4 to 15 fermions held together by springs and a Gaussian core in two dimensions

N identical fermions move in the two-dimensional continuum at zero total momentum, with H = Σpᵢ²/2m + Σv(rᵢⱼ) over all pairs and v(r) = r² + 8 exp(−(r/0.5)²). Units are ħ = m = 1. All have the same spin. Bound the bottom E of the spectrum for N = 4, 5, 8 and 15.

Bounds are rounded outwards (lower ones down, upper ones up), with each boson energy in the summary rounded up. Gaps come from the printed numbers.

Pairs. At zero total momentum H is the sum over pairs of ap² + v with a = 2/N (Hall–Post), so an even pair is above that operator's lowest even level, and an odd pair above its lowest odd one. Here every pair is odd.
Stars. H is also half the sum, over each choice of a central particle, of the others moving independently around it in ap² + v with a = 1/(N − 1) (Lévy-Leblond). They must fill its levels by Pauli's rule. Let Fₙ be the sum of the lowest n states; labels such as 1p count the levels within a partial wave. A spin state with n particles then contributes [(N − n)Fₙ + nFₙ₋₁]/2.
Upper bounds come from determinants of oscillator orbitals, the lowest being exp(−r²/2s), filled in the order x, y, xx, xy, …. With Q quanta, their internal kinetic energy is (Q + (N − 1))/2s, and their potential energy is a sum of Talmi integrals Iₖ, the means of v in the densities r²ᵏ exp(−r²/2s). As v is convex in r², any tangent α + λr² lies below it, and that solvable problem bounds E from the same side (envelope theory).

N = 4. At a = 1/2 the even and odd levels are at least 2.602 and 3.220. So E ≥ 6 × 3.220 ≥ 19.32. At a = 1/3 the lowest states are at or above 2.378 (1s) and 2.786 (1p ×2), so E ≥ 2 F₃ = 2 × 7.950 ≥ 15.90. The determinant has Q = 4 and ⟨H⟩ = 3.5/s + (25/4)I₁ − (5/2)I₂ + (9/4)I₃. At s = 0.424, I₀, I₁, … ≈ 2.6695, 2.1107, 2.6384, 3.4135, so ⟨H⟩ ≈ 8.255 + 14.276 and E ≤ 22.54. The tangent at r = 1.3 has α ≈ 0.07196 and λ ≈ 0.9629, so E ≥ 6α + 7√(8λ) ≥ 19.86.

N = 5. At a = 2/5 the even and odd levels are at least 2.475 and 2.968. So E ≥ 10 × 2.968 ≥ 29.68. At a = 1/4 the lowest states are at or above 2.236 (1s), 2.538 (1p ×2) and 3.217 (1d ×2), so E ≥ 2.5 F₄ = 2.5 × 10.529 ≥ 26.32. The determinant has Q = 6 and ⟨H⟩ = 5/s + (79/8)I₁ − (19/4)I₂ + (39/8)I₃. At s = 0.386, I₀, I₁, … ≈ 2.72895, 2.02271, 2.43310, 3.11664, so ⟨H⟩ ≈ 12.953 + 23.611 and E ≤ 36.57. The tangent at r = 1.27 has α ≈ 0.09407 and λ ≈ 0.9495, so E ≥ 10α + 10√(10λ) ≥ 31.75.

N = 8. At a = 1/4 the even and odd levels are at least 2.236 and 2.538. So E ≥ 28 × 2.538 ≥ 71.06. At a = 1/7 the lowest states are at or above 1.997 (1s), 2.164 (1p ×2), 2.589 (1d ×2) and 3.173 (1f ×2), so E ≥ 4 F₇ = 4 × 17.849 ≥ 71.39. The determinant has Q = 14 and ⟨H⟩ = 10.5/s + (1807/64)I₁ − (463/16)I₂ + (1341/32)I₃ − (415/16)I₄ + (815/64)I₅. At s = 0.316, I₀, I₁, … ≈ 2.8996, 1.9067, 2.0782, 2.5796, 3.1746, 3.7961, so ⟨H⟩ ≈ 33.23 + 67.80 and E ≤ 101.03. The tangent at r = 1.25 has α ≈ 0.1120 and λ ≈ 0.9382, so E ≥ 28α + 21√(16λ) ≥ 84.49.

N = 15. At a = 2/15 the even and odd levels are at least 1.971 and 2.126. So E ≥ 105 × 2.126 ≥ 223.2. At a = 1/14 the lowest states are at or above 1.761 (1s), 1.842 (1p ×2), 2.069 (1d ×2), 2.407 (1f ×2), 2.822 (1g ×2), 2.960 (2s), 3.044 (2p ×2) and 3.266 (2d ×2), so E ≥ 7.5 F₁₄ = 7.5 × 35.621 ≥ 267.1. The determinant has Q = 40 and ⟨H⟩ = 27/s + ⟨V⟩. At s = 0.239, ⟨H⟩ ≈ 112.97 + 260.35 and E ≤ 373.4. The tangent at r = 1.22 has α ≈ 0.1444 and λ ≈ 0.9169, so E ≥ 105α + 54√(30λ) ≥ 298.3.

Summary. The first bound puts every pair in the even level. The gap is between the best lower bound and the upper one, relative to the trial state's kinetic energy.
N | no Pauli rule | parity | stars | envelope | upper bound | gap
4 | 15.61 | 19.32 | 15.90 | 19.86 | 22.54 | 32% (envelope)
5 | 24.75 | 29.68 | 26.32 | 31.75 | 36.57 | 37% (envelope)
8 | 62.60 | 71.06 | 71.39 | 84.49 | 101.03 | 50% (envelope)
15 | 206.9 | 223.2 | 267.1 | 298.3 | 373.4 | 66% (envelope)
Subtracting the energy of a Gaussian state of as many bosons proves that antisymmetry costs at least 19.86 − 17.82 = 2.04 for N = 4, 31.75 − 28.97 = 2.78 for N = 5, 84.49 − 77.91 = 6.58 for N = 8 and 298.3 − 282.5 = 15.8 for N = 15.